Which solvable potential comes closest to a Jaffe halo?

In the continuum in three dimensions, H = −½∇² + V(r) (ħ = 1, unit mass), with V(r) = −2 ln(1 + 1/r). With n radial nodes, bound the levels (n = 0, ℓ = 0), (n = 1, ℓ = 0), (n = 0, ℓ = 2) and (n = 2, ℓ = 0) by pointwise comparison with solvable potentials. Errors, in brackets, are relative to the binding energy.

Bounds are rounded outwards (lower ones down, upper ones up). Errors and the gap come from the printed numbers.

Let U be V plus the centrifugal term. If U − W ≥ c everywhere, min–max puts each level above c plus W's level, and U − W ≤ c puts it below. Each c is proved in interval arithmetic, for rounded parameters. Only some of the forms tried are listed. On each side the last is the best, leaving aside any that barely improves on a simpler one. Errors are measured from the middle of the node count's interval.

For n = 0, ℓ = 0, U = −2 ln(1 + 1/r), and a validated node count gives −0.7767 < E < −0.7766.
- The Coulomb form, W = ½[s(s − 1)/r² − b/r], has the level ½[−b²/(2n + 2s)²]. With s = 1 and b = 2: W = −1/r and U − W ≥ −0.3863, tightest at r ≈ 1.0. Adding ½[−(2/2)²] ≈ −0.5000 gives E ≥ −0.887 (14%).
- The Pöschl–Teller form, W = ½[α²s(s − 1)/sinh²(αr) − α²b(b + 1) sech²(αr)], has the level ½[−α²(b − s − 2n)²] if b > s + 2n. With α = 0.97, s = 0.82 and b = 1.41: W = −0.06943842/sinh²(0.97r) − 1.598636145 sech²(0.97r) and U − W ≥ −0.6949, tightest at r ≈ 0.36 and 1.6. Adding ½[−(0.97·0.59)²] ≈ −0.1638 gives E ≥ −0.859 (11%).
- From below, the search found no gain from moving s away from 1 in the Coulomb form.
- Pöschl–Teller, with α = 0.48, s = 1 and b = 3.31: W = −1.64345472 sech²(0.48r) and U − W ≤ 0.0007, tightest at r ≈ 1.4 and ∞. Adding ½[−(0.48·2.31)²] ≈ −0.6147 gives E ≤ −0.614 (21%).
- Kratzer, with s = 1.45 and b = 3.41: W = 0.32625/r² − 1.705/r and U − W ≤ 0, tightest at r ≈ 0.80 and ∞. Adding ½[−(3.41/2.9)²] ≈ −0.6913 gives E ≤ −0.691 (11%).
- The trigonometric Rosen–Morse form, W = ½[s(s − 1)α²/sin²(αr) − bα cot(αr)], has the level ½[−b²/(2n + 2s)² + α²(n + s)²] inside a wall at π/α. With α = 0.41, s = 1.21 and b = 2.34: W = 0.021357105/sin²(0.41r) − 0.4797 cot(0.41r) and U − W ≤ −0.4031, tightest at r ≈ 0.46 and 1.9. Adding ½[0.4961² − (2.34/2.42)²] ≈ −0.3444 gives E ≤ −0.747 (3.8%).
The gap is 14%. This is how far the two best curves lie from U:
r | 0.33 | 0.73 | 1.4 | 2.3 | 3.6
probability inside r | 2% | 15% | 51% | 84% | 98%
Pöschl–Teller, below | 0.008 | 0.092 | 0.010 | 0.048 | 0.211
trigonometric Rosen–Morse, above | 0.035 | 0.014 | 0.005 | 0.003 | 0.063

For n = 1, ℓ = 0, U = −2 ln(1 + 1/r), and a validated node count gives −0.2896 < E < −0.2895.
- Coulomb, with s = 1 and b = 2.93: W = −1.465/r and U − W ≥ −0.0876, tightest at r ≈ 2.7. Adding ½[−(2.93/4)²] ≈ −0.2683 gives E ≥ −0.356 (23%).
- Pöschl–Teller, with α = 0.49, s = 0.72 and b = 3.21: W = −0.02420208/sinh²(0.49r) − 1.622367705 sech²(0.49r) and U − W ≥ −0.3236, tightest at r ≈ 0.39 and 4.4. Adding ½[−(0.49·0.49)²] ≈ −0.0288 gives E ≥ −0.353 (22%).
- Pöschl–Teller, with α = 0.14, s = 1 and b = 7.17: W = −0.57407322 sech²(0.14r) and U − W ≤ 0.0004, tightest at r ≈ 5.2 and ∞. Adding ½[−(0.14·4.17)²] ≈ −0.1704 gives E ≤ −0.170 (41%).
- Kratzer, with s = 1.63 and b = 3.75: W = 0.51345/r² − 1.875/r and U − W ≤ 0.0004, tightest at r ≈ 1.6 and ∞. Adding ½[−(3.75/5.26)²] ≈ −0.2541 gives E ≤ −0.253 (13%).
- Trigonometric Rosen–Morse, with α = 0.14, s = 1.32 and b = 2.9: W = 0.00413952/sin²(0.14r) − 0.203 cot(0.14r) and U − W ≤ −0.1332, tightest at r ≈ 5.4. Adding ½[0.3248² − (2.9/4.64)²] ≈ −0.1426 gives E ≤ −0.275 (5.0%).

For n = 0, ℓ = 2, U = −2 ln(1 + 1/r) + 3/r², and a validated node count gives −0.181179 < E < −0.181178.
- Coulomb, with s = 3 and b = 3.37: W = 3/r² − 1.685/r and U − W ≥ −0.02777, tightest at r ≈ 5.4. Adding ½[−(3.37/6)²] ≈ −0.157735 gives E ≥ −0.1856 (2.4%).
- Pöschl–Teller, with α = 0.18, s = 2.14 and b = 3.84: W = 0.03952152/sinh²(0.18r) − 0.30108672 sech²(0.18r) and U − W ≥ −0.13815, tightest at r ≈ 3.3 and 7.6. Adding ½[−(0.18·1.7)²] ≈ −0.04682 gives E ≥ −0.1850 (2.1%).
- Pöschl–Teller, with α = 0.13, s = 3 and b = 7.29: W = 0.0507/sinh²(0.13r) − 0.510668145 sech²(0.13r) and U − W ≤ 0.0002, tightest at r ≈ 5.8 and ∞. Adding ½[−(0.13·4.29)²] ≈ −0.1555 gives E ≤ −0.155 (14%).
- Kratzer, with s = 3.3 and b = 3.97: W = 3.795/r² − 1.985/r and U − W ≤ 0.000558, tightest at r ≈ 5.0. Adding ½[−(3.97/6.6)²] ≈ −0.180910 gives E ≤ −0.18035 (0.46%).
- Trigonometric Rosen–Morse, with α = 0.029, s = 3.24 and b = 3.81: W = 0.0030518208/sin²(0.029r) − 0.055245 cot(0.029r) and U − W ≤ −0.012486, tightest at r ≈ 4.4. Adding ½[0.09396² − (3.81/6.48)²] ≈ −0.168436 gives E ≤ −0.18092 (0.14%).

For n = 2, ℓ = 0, U = −2 ln(1 + 1/r), and a validated node count gives −0.15136 < E < −0.15135.
- Pöschl–Teller, with α = 0.33, s = 0.67 and b = 5.02: W = −0.012038895/sinh²(0.33r) − 1.64550078 sech²(0.33r) and U − W ≥ −0.2041, tightest at r ≈ 0.40 and 7.4. Adding ½[−(0.33·0.35)²] ≈ −0.0067 gives E ≥ −0.211 (39%).
- Coulomb, with s = 1 and b = 3.37: W = −1.685/r and U − W ≥ −0.0278, tightest at r ≈ 5.4. Adding ½[−(3.37/6)²] ≈ −0.1577 gives E ≥ −0.186 (23%).
- Pöschl–Teller, with α = 0.065, s = 1 and b = 11: W = −0.27885 sech²(0.065r) and U − W ≤ 0.0002, tightest at r ≈ 12 and ∞. Adding ½[−(0.065·6)²] ≈ −0.0761 gives E ≤ −0.075 (50%).
- Kratzer, with s = 1.73 and b = 3.87: W = 0.63145/r² − 1.935/r and U − W ≤ 0.0001, tightest at r ≈ 2.5 and ∞. Adding ½[−(3.87/7.46)²] ≈ −0.1346 gives E ≤ −0.134 (11%).
- Trigonometric Rosen–Morse, with α = 0.064, s = 1.41 and b = 3.23: W = 0.0011839488/sin²(0.064r) − 0.10336 cot(0.064r) and U − W ≤ −0.05506, tightest at r ≈ 10. Adding ½[0.21824² − (3.23/6.82)²] ≈ −0.088337 gives E ≤ −0.1433 (5.3%).

By these comparisons, the step from (n = 1, ℓ = 0) up to (n = 0, ℓ = 2) is between 0.090 and 0.173, which proves their order.